Two fermions and an impurity in a one-dimensional trap

Two identical fermions A of mass 1 and an atom B of mass 1 move on a continuous line, each in a harmonic trap with ħ = ω = 1. Pairs repel by gδ(x − x′), with g(AB) = 2. E is the second level of even parity of the internal motion, without the centre of mass's ½.

Bounds are rounded outwards (lower ones down, upper ones up); a tiny safety margin can shift even round values. Gaps come from the printed numbers.

In mass-scaled coordinates this is a plane oscillator, where a pair of reduced mass μ makes a δ line of strength γ = g√μ: 2√(1/2) = 1.4142 for AB. Each ordering fills a wedge of angle φ, with cos²φ = (1/2) × (1/2)/1² = 1/4 (60.00°) for AAB and cos²φ = (1/2) × (1/2)/1² = 1/4 (60.00°) for ABA. Free levels are 3, 5, 5, 7, 7, 7, 9, 9, …, and hard cores on all three pairs give 3 + 180°/60.00° in AAB, so 5 ≤ E ≤ 6.

In the free states with (3, 1) and (1, 3) quanta along and across AA, √π V = 2 × 1.4142 × [[0.3457, 0.0527], [0.0527, 0.5801]] ≈ [[0.978, 0.149], [0.149, 1.641]], with eigenvalues 0.946 and 1.673, so first order estimates 5 + 0.946/√π = 5.534.

Weinstein weakens each line by letting it act on only n Hermite modes. With G their free resolvent, each negative eigenvalue of 1/γ + G(ε) is a level lifted above ε. One mode for each line lifts this level by less than 0.01.

Rayleigh–Ritz with polynomials in each wedge's polar coordinates gives upper bounds. Gaps are relative to the shift from 5, about 0.445.
n | trial functions | lower | upper | gap | time
1 | hard cores | 5.00 | 6.00 | 225% | 40 ms
2 | hard cores | 5.13 | 6.00 | 196% | 40 ms
4 | 36 | 5.44471 | 5.44569 | 0.22% | 40 ms
8 | 78 | 5.44471352 | 5.44471369 | 3.8×10⁻⁵% | 60 ms
So 5.44471352 ≤ E ≤ 5.44471369.

The same methods enclose the other low levels of this symmetry.
level | free | bounds (lower at n = 8) | all cores hard
lowest | 3 | [3.526754, 3.526755] | 1 + 180°/60.00° ≈ 4.000 in AAB
third | 5 | [5.655046, 5.655047] | 1 + 360°/60.00° ≈ 7.000 in AAB
fourth | 7 | [7.000000, 7.000001] | 1 + 360°/60.00° ≈ 7.000 in ABA
fifth | 7 | [7.394495, 7.394496] | 5 + 180°/60.00° ≈ 8.000 in AAB
sixth | 7 | [7.637492, 7.637494] | 3 + 360°/60.00° ≈ 9.000 in AAB

Scaling all couplings:
g(AB) | lower at n = 16 | upper
0.2 | 5.0532138 | 5.0532139
1 | 5.2529329 | 5.2529331
4 | 5.6552194 | 5.6552195
20 | 5.9213604 | 5.9213605